Diamagnetism and the Landau bound combined

(a) A particle in the plane has H = Π² + V, where Π = p − A and ħ = 2m = 1. The field curl A is B = 3r/2 + 4, and V = r²/2. Enclose its lowest energy E₀ over all angular momenta.
(b) As in (a), with V = 2r².
(c) As in (a), with V = 4r².

Bounds are rounded outwards (lower ones down, upper ones up). Gaps and percentages come from the rounded numbers as printed.

(a) As [Π₁, Π₂] = iB, Π² − B is a square. By the diamagnetic inequality also Π² ≥ div W − W² for any radial field W, with div W = W′ + W/r. Mixing them in shares θ and 1 − θ gives H ≥ U = V + θB + (1 − θ)(div W − W²).

θ = 1 has U = r²/2 + 3r/2 + 4, and so E₀ ≥ 4.

θ = 0 with W = 2r/3 has
  U = r²/2 + (4/3 − 4r²/9) = r²/18 + 4/3
  U − 4/3 = r²/18 ≥ 0
so E₀ ≥ 4/3 > 1.333.

θ = 9/10 with W = 2r + 1 has
  U = r²/2 + (9/10)(3r/2 + 4) + (1/10)(−4r² − 4r + 3 + 1/r) = r²/10 + 19r/20 + 39/10 + 1/(10r)
  r(U − 9/2) = r³/10 + 19r²/20 − 3r/5 + 1/10 = (9/10)(r − 1/3)² + r³/10 + r²/20 ≥ 0
so E₀ ≥ 9/2 = 4.5.

Upper bound. Take A azimuthal, of size r²/2 + 2r. Radial states see the potential r⁴/4 + 2r³ + 9r²/2. The state ψ = e^(−a²r²/2) has ⟨rⁿ⁺²⟩/⟨rⁿ⟩ = (n + 2)/(2a²) and ⟨r⟩ = √π/(2a), and kinetic energy a². So ⟨H⟩ = a² + 1/(2a⁴) + 3√π/(2a³) + 9/(2a²), which has a minimum near a = 1.64, and a = 5/3 gives E₀ ≤ 25/9 + 81/1250 + 81√π/250 + 81/50 < 5.037.

So 4.500 ≤ E₀ ≤ 5.037, a gap of 11% of ⟨Π²⟩ (4.85). Numerically (uncertified) E₀ ≈ 5.0308. On the same scale the lower bounds 4.000, 1.333 and 4.500 miss it by 21%, 76% and 11%, and the upper by 0.13%.

(b) θ = 1 has U = 2r² + 3r/2 + 4, and so E₀ ≥ 4.

θ = 0 with W = 4r/3 has
  U = 2r² + (8/3 − 16r²/9) = 2r²/9 + 8/3
  U − 8/3 = 2r²/9 ≥ 0
so E₀ ≥ 8/3 > 2.666.

θ = 9/10 with W = 13r/3 + 2/3 has
  U = 2r² + (9/10)(3r/2 + 4) + (1/10)(−169r²/9 − 52r/9 + 74/9 + 2/(3r)) = 11r²/90 + 139r/180 + 199/45 + 1/(15r)
  r(U − 73/15) = 11r³/90 + 139r²/180 − 4r/9 + 1/15 = (20/27)(r − 3/10)² + 11r³/90 + 17r²/540 ≥ 0
so E₀ ≥ 73/15 > 4.866.

Upper bound. Take A azimuthal, of size r²/2 + 2r. Radial states see the potential r⁴/4 + 2r³ + 6r². The state ψ = e^(−a²r²/2) has ⟨rⁿ⁺²⟩/⟨rⁿ⟩ = (n + 2)/(2a²) and ⟨r⟩ = √π/(2a), and kinetic energy a². So ⟨H⟩ = a² + 1/(2a⁴) + 3√π/(2a³) + 6/a², which has a minimum near a = 1.72, and a = 5/3 gives E₀ ≤ 25/9 + 81/1250 + 81√π/250 + 54/25 < 5.577.

So 4.866 ≤ E₀ ≤ 5.577, a gap of 15% of ⟨Π²⟩ (4.88). Numerically (uncertified) E₀ ≈ 5.5634. On the same scale the lower bounds 4.000, 2.666 and 4.866 miss it by 32%, 59% and 14%, and the upper by 0.28%.

(c) θ = 1 has U = 4r² + 3r/2 + 4, and so E₀ ≥ 4.

θ = 0 with W = 2r has
  U = 4r² + (4 − 4r²) = 4
so E₀ ≥ 4.

θ = 3/4 with W = 4r + 1/4 has
  U = 4r² + (3/4)(3r/2 + 4) + (1/4)(−16r² − 2r + 127/16 + 1/(4r)) = 5r/8 + 319/64 + 1/(16r)
  r(U − 43/8) = 5r²/8 − 25r/64 + 1/16 = (5/8)(r − 5/16)² + 3/2048 ≥ 0
so E₀ ≥ 43/8 = 5.375.

Upper bound. Take A azimuthal, of size r²/2 + 2r. Radial states see the potential r⁴/4 + 2r³ + 8r². The state ψ = e^(−a²r²/2) has ⟨rⁿ⁺²⟩/⟨rⁿ⟩ = (n + 2)/(2a²) and ⟨r⟩ = √π/(2a), and kinetic energy a². So ⟨H⟩ = a² + 1/(2a⁴) + 3√π/(2a³) + 8/a², which has a minimum near a = 1.80, and a = 7/4 gives E₀ ≤ 49/16 + 128/2401 + 96√π/343 + 128/49 < 6.225.

So 5.375 ≤ E₀ ≤ 6.225, a gap of 17% of ⟨Π²⟩ (4.98). Numerically (uncertified) E₀ ≈ 6.2109. On the same scale the lower bounds 4.000, 4.000 and 5.375 miss it by 44%, 44% and 17%, and the upper by 0.28%.